One electron on the bare nuclei of C₂H₃NO (SMILES N#CCO)

The 7 nuclei of C₂H₃NO are fixed by this idealized Z-matrix, in bohr and degrees:
N1
C2 N1 2.2
C3 C2 2.8 N1 180
O4 C3 2.7 C2 112
H5 C3 2.05 C2 111 O4 120
H6 C3 2.05 C2 111 O4 −120
H7 O4 1.85 C3 107 C2 −50
One nonrelativistic electron in ℝ³ has H = −½Δ − Σ Zᵢ/rᵢ in atomic units. We enclose the deepest levels of this ion, C₂H₃NO²⁹⁺.

Bounds are rounded outwards (lower ones down, upper ones up). Percentages come from the printed numbers.

Near a nucleus Z, the other 6 attract by Φ + U₁ + U₂ + …, where the multipole Uₗ has the angular mean square (Mₗrˡ)²/(2l+1), so M₁ is the field. Its 1s level should be near e = −Z²/2 − Φ. Distances are shown rounded, but all sums use them unrounded.
N1: Φ = 6/2.2 + 6/5 + 8/6.51 + 2×1/6.05 + 1/6.34 ≈ 5.644, so e ≈ −30.144. The fields, 1.2 from C2, 0.24 from C3, 0.19 from O4, 0.027 from H5 and 2 more, combine to M₁ = 1.73; M₂ = 0.644 and M₃ = 0.269.
C2: Φ = 7/2.2 + 6/2.8 + 8/4.56 + 2×1/4.02 + 1/4.73 ≈ 7.788, so e ≈ −25.788. The fields, 1.4 from N1, 0.77 from C3, 0.38 from O4, 0.062 from H5 and 2 more, combine to M₁ = 0.309; M₂ = 1.00 and M₃ = 0.196.
C3: Φ = 7/5 + 6/2.8 + 8/2.7 + 2×1/2.05 + 1/3.69 ≈ 7.752, so e ≈ −25.752. The fields, 1.1 from O4, 0.77 from C2, 0.28 from N1, 0.24 from H5 and 2 more, combine to M₁ = 0.979; M₂ = 0.318 and M₃ = 0.286.
O4: Φ = 7/6.51 + 6/4.56 + 6/2.7 + 2×1/3.85 + 1/1.85 ≈ 5.673, so e ≈ −37.673. The fields, 0.82 from C3, 0.29 from H7, 0.29 from C2, 0.17 from N1 and 2 more, combine to M₁ = 1.30; M₂ = 0.335 and M₃ = 0.167.

Cutting space into disjoint balls and their exterior, with Neumann conditions, lowers every level. For a nucleus alone in a ball of radius d, the slopes of hydrogen's regular s and p solutions at Zd give floors, in units of Z²: O (d = 1.1) has its first two levels above −0.501×64 and −0.151×64; N (d = 0.8) has its first two levels above −0.503×49 and −0.181×49; C (d = 0.9) has its first two levels above −0.504×36 and −0.183×36; H (d = 0.6) has no level under −2.557. In O4's ball the others attract by at most Σ Z/(distance − 1.1) ≈ 7/5.41 + 6/3.46 + 6/1.6 + 2×1/2.75 + 1/0.75, which rounds up to 8.9. The exterior's potential is harmonic, so it is lowest on some ball's surface. For each ball, here are that attraction, the floors under its first two levels, and the floor under the potential on its surface.
ball | others | first | second | surface
N1 | 7.7 | −32.4 | −16.6 | −16.5
C2 | 11.7 | −29.9 | −18.3 | −18.4
C3 | 11.5 | −29.7 | −18.1 | −18.2
O4 | 8.9 | −41.0 | −18.6 | −16.2
H7 (the worst H) | 11.5 | −14.1 | – | −13.2
So at most 4 levels lie under ρ = −18.6, set by O4's second level, and the ground energy is at least −41, against −450 for the united atom.

With that count, Temple's lower bound lies about σ²/(−18.6 − e) under the energy of a trial function with variance σ². A plain 1s has σ² ≈ M₁²/Z² + 9M₂²/2Z⁴ + 45M₃²/Z⁶. The factor 1 + Σ Uₗ(1/(lZ²) + r/((l+1)Z)), over l ≤ L, cancels those multipoles and gains about 9M₁²/4Z⁴ + 15M₂²/2Z⁶ + 525M₃²/8Z⁸.
N1: σ² ≈ 1.73²/49 + 0.644²/534 + 0.269²/2614 ≈ 0.062, and with every remainder bounded it is at most 0.062, costing 0.062/11.5 = 0.0054. Polarizing gains 0.0028 + 2.6×10⁻⁵ + 8.2×10⁻⁷, and leaves σ² ≤ 0.0012, 0.00012, 7.7×10⁻⁵ for L = 1, 2, 3.
C2: σ² ≈ 0.309²/36 + 1.00²/288 + 0.196²/1037 ≈ 0.0062, and with every remainder bounded it is at most 0.0064, costing 0.0064/7.19 = 0.00089. Polarizing gains 0.00017 + 0.00016 + 1.5×10⁻⁶, and leaves σ² ≤ 0.0037, 0.00011, 4.7×10⁻⁵ for L = 1, 2, 3.
C3: σ² ≈ 0.979²/36 + 0.318²/288 + 0.286²/1037 ≈ 0.027, and with every remainder bounded it is at most 0.028, costing 0.028/7.15 = 0.0039. Polarizing gains 0.0017 + 1.6×10⁻⁵ + 3.2×10⁻⁶, and leaves σ² ≤ 0.00052, 0.00015, 3.9×10⁻⁵ for L = 1, 2, 3.
O4: σ² ≈ 1.30²/64 + 0.335²/910 + 0.167²/5825 ≈ 0.027, and with every remainder bounded it is at most 0.027, costing 0.027/19.1 = 0.0014. Polarizing gains 0.00093 + 3.2×10⁻⁶ + 1.1×10⁻⁷, and leaves σ² ≤ 0.00017, 1.4×10⁻⁵, 7.3×10⁻⁶ for L = 1, 2, 3.

Lehmann's method treats the 4 functions together: if (H−λ)(H−ρ) is negative on the span of m of them, m levels lie between λ and ρ. Terms between sites are bounded by Cauchy–Schwarz. This and Ritz's upper bounds take 0.4 s of interval arithmetic. The table has each level's enclosure without polarization, its widths before rounding as L grows, and the best enclosure.
level | near | L=0 | widths at L=1, 2, 3 | best | width/Φ
1 | O4 | [−37.6749, −37.6734] | 9×10⁻⁶, 6×10⁻⁷, 3×10⁻⁷ | [−37.6743481, −37.6743477] | 7×10⁻⁶%
2 | N1 | [−30.1497, −30.1442] | 0.0001, 1×10⁻⁵, 6×10⁻⁶ | [−30.147130, −30.147123] | 0.0001%
3 | C2 | [−25.78896, −25.78805] | 0.0005, 3×10⁻⁵, 2×10⁻⁵ | [−25.78841, −25.78838] | 0.0004%
4 | C3 | [−25.7561, −25.7522] | 8×10⁻⁵, 3×10⁻⁵, 2×10⁻⁵ | [−25.75396, −25.75393] | 0.0004%

The C levels spread over at least 0.0344, from C2 up to C3. To more digits N1's e is in [−30.1442811, −30.1442810], so level 2 lies between 0.00284 and 0.00285 below it. The balls' −41 was 8.8% too low.